Ground-state energy in 5 dimensions of matter with the Riesz repulsion 1/r⁷

Identical classical particles lie in 5 dimensions at mean density 1, with the pair energy v(r) = 1/r⁷. Bound e₀, the infimum of the energy per particle e over all periodic configurations, with any cell and any number of particles in it.

Bounds are rounded outwards (lower ones down, upper ones up). Gaps come from the printed bounds, and shares of the slack are rounded so that they add up.

The potential is a mixture of Gaussians, v = ∫ exp(−τr²) dμ with dμ = τ^(5/2) dτ/Γ(7/2). Each is positive and has a positive transform, so it contributes at least the larger of 0 and [(π/τ)^(5/2) − 1]/2. So split v at τ = π into the narrow part s = Γ(7/2, πr²)/(Γ(7/2) r⁷) and the wide part w, with ŵ(k) = ∫₀^π (π/τ)^(5/2) exp(−π²k²/τ) dμ. Poisson summation gives
e = b + ½ Σ n s(r) + ½ Σ m ŵ(k),
where n is the mean number of partners at distance r, m ≥ 0 is the Bragg intensity at |k| > 0 (1 for each reciprocal vector of a lattice), and transforms use exp(−2πik·x). Both sums are nonnegative, as in Onsager's argument, so e₀ ≥ b = [ŵ(0) − w(0)]/2 ≈ (16.5367 − 4.7248)/2, which rounds down to 5.9059.

The lowest six of 8 crystals, with both sums taken over all shells and their tails bounded:
crystal | first two r (n) | ½ Σ n s | first two k (m) | ½ Σ m ŵ | e, at most
D₅ | 1.231 (40), 1.741 (90) | 1.02093 | 1.149 (10), 1.284 (32) | 0.44522 | 7.373
D₅* | 1.149 (10), 1.284 (32) | 1.066 | 1.231 (40), 1.741 (90) | 0.439 | 7.411
A₅⁺³ | 1.202 (30), 1.473 (30) | 1.0771 | 1.176 (20), 1.358 (30) | 0.4543 | 7.438
A₅⁺² | 1.176 (20), 1.358 (30) | 1.0914 | 1.202 (30), 1.473 (30) | 0.4525 | 7.450
A₅ | 1.182 (30), 1.672 (90) | 1.2663 | 1.092 (12), 1.381 (30) | 0.5341 | 7.707
A₅* | 1.092 (12), 1.381 (30) | 1.4344 | 1.182 (30), 1.672 (90) | 0.5121 | 7.853

The sums can't both be small. For any radial Schwartz function g, Σ n g(r) − Σ m ĝ(k) = ĝ(0) − g(0), so g ≤ s and ĝ ≥ −ŵ give Cohn and Kumar's bound e₀ ≥ b + [ĝ(0) − g(0)]/2. One shell, the same in r and k, satisfies this identity for every cubic in x = πr² times e⁻ˣ if 8x² − 54x + 63 = 0 and n = m = eˣ/((4/5)x − 1). The larger root is x = 5.250, so r = 1.2927 and n = 59.55. A cubic can thus gain at most (59.55/2)(0.02685 + 0.01236), which rounds up to 1.17. With x = πr² and y = πk², the transform takes x, x², x³ times e⁻ˣ to 2.5 − y, 8.75 − 7y + y², 39.375 − 47.25y + 13.5y² − y³ times e⁻ʸ. So
g = (0.971 + 0.436x + 0.582x² − 0.0982x³) e⁻ˣ has
ĝ = (3.286875 + 0.12995y − 0.7437y² + 0.0982y³) e⁻ʸ.
Interval arithmetic proves both inequalities for this pair, which gains 1.1579375: e₀ ≥ 7.06.

Optimized polynomials, verified in the same way. Gaps are relative to the upper bound. The shells (uncertified) are the first with a weight over 0.001 in the relaxed optimum, the cheapest n, m ≥ 0 that obey Poisson's formula to that degree. No configuration need have them.
degree | r (n) | k (m) | lower bound | gap | seconds
3 | 1.293 (59.6) | 1.293 (59.6) | 7.073 | 4.1% | 0.04
7 | 1.265 (49.9), 1.967 (270) | 1.265 (49.9), 1.967 (270) | 7.195 | 2.4% | 0.06
11 | 1.262 (48.9), 1.929 (217) | 1.262 (48.9), 1.929 (217) | 7.209 | 2.2% | 0.1
19 | 1.261 (48.6), 1.915 (199) | 1.261 (48.6), 1.915 (199) | 7.213 | 2.2% | 0.1
31 | 1.261 (48.6), 1.915 (198) | 1.261 (48.6), 1.915 (198) | 7.213 | 2.2% | 0.2
So 7.213 ≤ e₀ ≤ 7.373.

On the D₅ crystal, the slack n (s − g)/2 or m (ŵ + ĝ)/2 of the last g is shared as 9.5% at r = 1.231, 19.3% at r = 1.741, 3.1% at r = 2.132, 35.4% at k = 1.149, 2.1% at k = 1.284, 27.2% at k = 1.625 and 3.4% farther out.

With the g of degree 31, Σ n (s − g) is at most twice the gap of 0.160 in any configuration at least as good as the best crystal here. For r ≤ 1, s − g ≥ 0.26, so a particle averages at most 1.3 partners there, where an ideal gas has 5.3.